Moment hierarchy for the transverse-field Ising ferromagnet on a six-coordinated hexagonal net, J = (−1, −1, −1), h = 2.5

Spins 1/2 with Pauli matrices X, Y, Z sit on an infinite six-coordinated hexagonal net. Its 3D cell has six sites (A1 to A6), and A1(0,0,1) is A1 shifted by (0,0,1) cells. Each cell's 18 bonds form three symmetry classes:
class 1, J₁ = −1: A1–A1(0,0,1), A2–A2(0,0,1), A3–A3(0,0,1), A4–A4(0,0,1), A5–A5(0,0,1), A6–A6(0,0,1) (making chains)
class 2, J₂ = −1: A1–A2, A1–A4(0,0,1), A2–A4, A3–A5, A3–A6, A5–A6(0,0,1) (making chains)
class 3, J₃ = −1: A1–A3(1,0,1), A1–A5(0,−1,0), A2–A3, A2–A6(0,−1,1), A4–A5, A4–A6(1,0,0) (making chains)
H = Σ J ZᵢZⱼ − h Σ Xᵢ counts each bond once, with h = 2.5. Bound the ground-state energy per site, e.

Bounds and proved ranges are rounded outwards (lower ends down, upper ends up). Gaps and percentages come from the printed numbers.

Let z₁, z₂, z₃ be the means of ⟨ZZ⟩ over each class and x that of ⟨X⟩ over the sites. Then e = −z₁ − z₂ − z₃ − 2.5 x. Squares give a first bound. Products are symmetrized, so that anticommuting strings cancel, and a string outside H is bounded by ±1.
Call A1 site 0 and A1(0,0,1), A1(0,0,−1), A2, A4(0,0,1), A5(0,−1,0), A3(1,0,1) sites 1 to 6, with T₁ = Z₀Z₁+Z₀Z₂, T₂ = Z₀Z₃+Z₀Z₄, T₃ = Z₀Z₅+Z₀Z₆ and T₄ = X₀. For V = −1.6 + 0.2 T₁ + 0.2 T₂ + 0.2 T₃ + T₄,
  0 ≤ V² = 2.56 − 0.64 T₁ − 0.64 T₂ − 0.64 T₃ − 3.2 T₄ + 0.04 T₁² + 0.08 T₁T₂ + 0.08 T₁T₃ + 0.4 T₁T₄ + 0.04 T₂² + 0.08 T₂T₃ + 0.4 T₂T₄ + 0.04 T₃² + 0.4 T₃T₄ + T₄².
On average T₁ = 2z₁, T₂ = 2z₂, T₃ = 2z₃, T₄ = x, T₁² ≤ 4, T₁T₂ ≤ 4, T₁T₃ ≤ 4, T₁T₄ = 0, T₂² ≤ 4, T₂T₃ ≤ 4, T₂T₄ = 0, T₃² ≤ 4, T₃T₄ = 0 and T₄² = 1, so −1.28 z₁ − 1.28 z₂ − 1.28 z₃ − 3.2 x ≥ −5.
Multiplying by 0.78125 gives e ≥ −3.9063.

Any state bounds e from above. These repeat a unit along the given cell vectors, perhaps with commuting or disjoint gates on top, so that interval arithmetic can evaluate them on the infinite lattice.
optimized unit | repeated by | e ≤
six unentangled spins | (1,0,0) (0,1,0) (0,0,1) | −3.5208
six spins with 18 commuting gates exp(−iθSᶻSᶻ), one a bond, in local axes | (1,0,0) (0,1,0) (0,0,1) | −3.5253
one 16-site and one 2-site cluster | (1,0,0) (0,1,1) (0,0,3) | −3.5233
one 12-site cluster joined by three 4-site gates | (1,0,0) (0,1,1) (0,0,2) | −3.5246

The matrix ⟨P†Q⟩ over any list of operators is positive semidefinite in every state. A ground state averaged over symmetries keeps its energy, so entries can be equated under translations and 12 point operations, and many vanish or coincide by spin symmetries and time reversal. Optimizing over the remaining entries, or moments, is a semidefinite program, whose dual certificate is verified in interval arithmetic. The list is centred on A1, with 1 included, and reach is the sum of an operator's sites' distances from the centre, in bonds. For example, with A1, A1(0,0,1), A2, A5(0,−1,0) as sites 0 to 3, the matrix's real part includes
P \ Q | Z₀ | Z₁ | Z₂ | Z₃ | iY₀
Z₀ | 1 | z₁ | z₂ | z₃ | x
Z₁ | z₁ | 1 | ⟨Z₁Z₂⟩ | ⟨Z₁Z₃⟩ | 0
Z₂ | z₂ | ⟨Z₁Z₂⟩ | 1 | ⟨Z₂Z₃⟩ | 0
Z₃ | z₃ | ⟨Z₁Z₃⟩ | ⟨Z₂Z₃⟩ | 1 | 0
iY₀ | x | 0 | 0 | 0 | 1

rung | operators added (how many) | moments | e ≥ | relative gap to −3.5253 | uncertified z₁, z₂, z₃, x | seconds
1 | X, Y, Z to reach 1 (21); H's own bond strings to reach 1 (6) | 49 | −3.6042 | 2.2% | 0.80, 0.80, 0.80, 0.48 | <0.1
2 | X, Y, Z to reach 2 (75); H's own bond strings to reach 3 (36) | 429 | −3.5585 | 0.94% | 0.81, 0.81, 0.81, 0.45 | 0.1
3 | other Pauli strings on bonds to reach 1 (48) | 845 | −3.5364 | 0.31% | 0.82, 0.82, 0.82, 0.44 | 0.3
4 | X, Y, Z to reach 4 (423) | 3455 | −3.5308 | 0.16% | 0.82, 0.82, 0.82, 0.43 | 12

Starting from rung 3's −3.5364, each group of operators is either dropped or extended by one shell, and the extensions' gains were used to choose rung 4:
operators | e ≥ if dropped | next reach (how many) | moments | e ≥ if extended
X, Y, Z | −3.5633 | 3 (195) | 1778 | −3.5321
H's own bond strings | −3.5366 | 5 (114) | 1788 | −3.5364
other Pauli strings on bonds | −3.5585 | not run | – | –
Dropping X, Y, Z costs most, 0.0269 or 242% of that rung's gap. Of the extensions that were run, that of X, Y, Z gains most, 0.0043 or 39% of that rung's gap.

Rung 4 raises the −3.9063 worked out above to −3.5308, with a separate certificate that isn't printed. So −3.5308 ≤ e ≤ −3.5253, which is 0.0045 to 0.0100 below the unentangled state's −3.5208. Quantum Monte Carlo on 1152 sites at temperature 1/10 gives an uncertified −3.5263 ± 0.0007. Minimizing and maximizing a mean under rung 3 and e ≤ −3.5253 bounds it too.
symmetry-averaged mean | rung 4, uncertified | best trial state | proved range
z₁ | 0.819 | 0.822 | 0.757 to 0.865
z₂ | 0.819 | 0.822 | 0.757 to 0.865
z₃ | 0.818 | 0.822 | not run
x | 0.430 | 0.424 | 0.372 to 0.501
ZZ on A1–A4 (2 steps) | 0.815 | not run | 0.749 to 0.866
ZZ on A1–A3(1,0,0) (2 steps) | 0.814 | not run | 0.747 to 0.866
ZZ on A1–A4(0,0,−1) (3 steps) | 0.811 | not run | 0.739 to 0.867
ZZ on A1–A6(1,0,0) (3 steps) | 0.812 | not run | not run
ZZ on A1–A5(0,0,−1) (4 steps) | 0.810 | not run | not run

At other values of h, rung 3 and a state with commuting gates, its repeating unit and angles chosen afresh for each row, give these bounds, beside the rung's uncertified means:
h | e ≥ | e ≤ | relative gap | z₁ | z₂ | z₃ | x | ZZ on A1–A4
1 | −3.0839 | −3.0834 | 0.016% | 0.97 | 0.97 | 0.97 | 0.17 | 0.97
1.5 | −3.1899 | −3.1879 | 0.063% | 0.94 | 0.94 | 0.94 | 0.26 | 0.94
2 | −3.3409 | −3.3351 | 0.17% | 0.88 | 0.88 | 0.88 | 0.35 | 0.88
3 | −3.7776 | −3.7594 | 0.48% | 0.73 | 0.73 | 0.73 | 0.53 | 0.72
3.5 | −4.0655 | −4.0383 | 0.67% | 0.63 | 0.63 | 0.63 | 0.62 | 0.62
4.5 | −4.7830 | −4.7361 | 0.99% | 0.38 | 0.38 | 0.38 | 0.81 | 0.35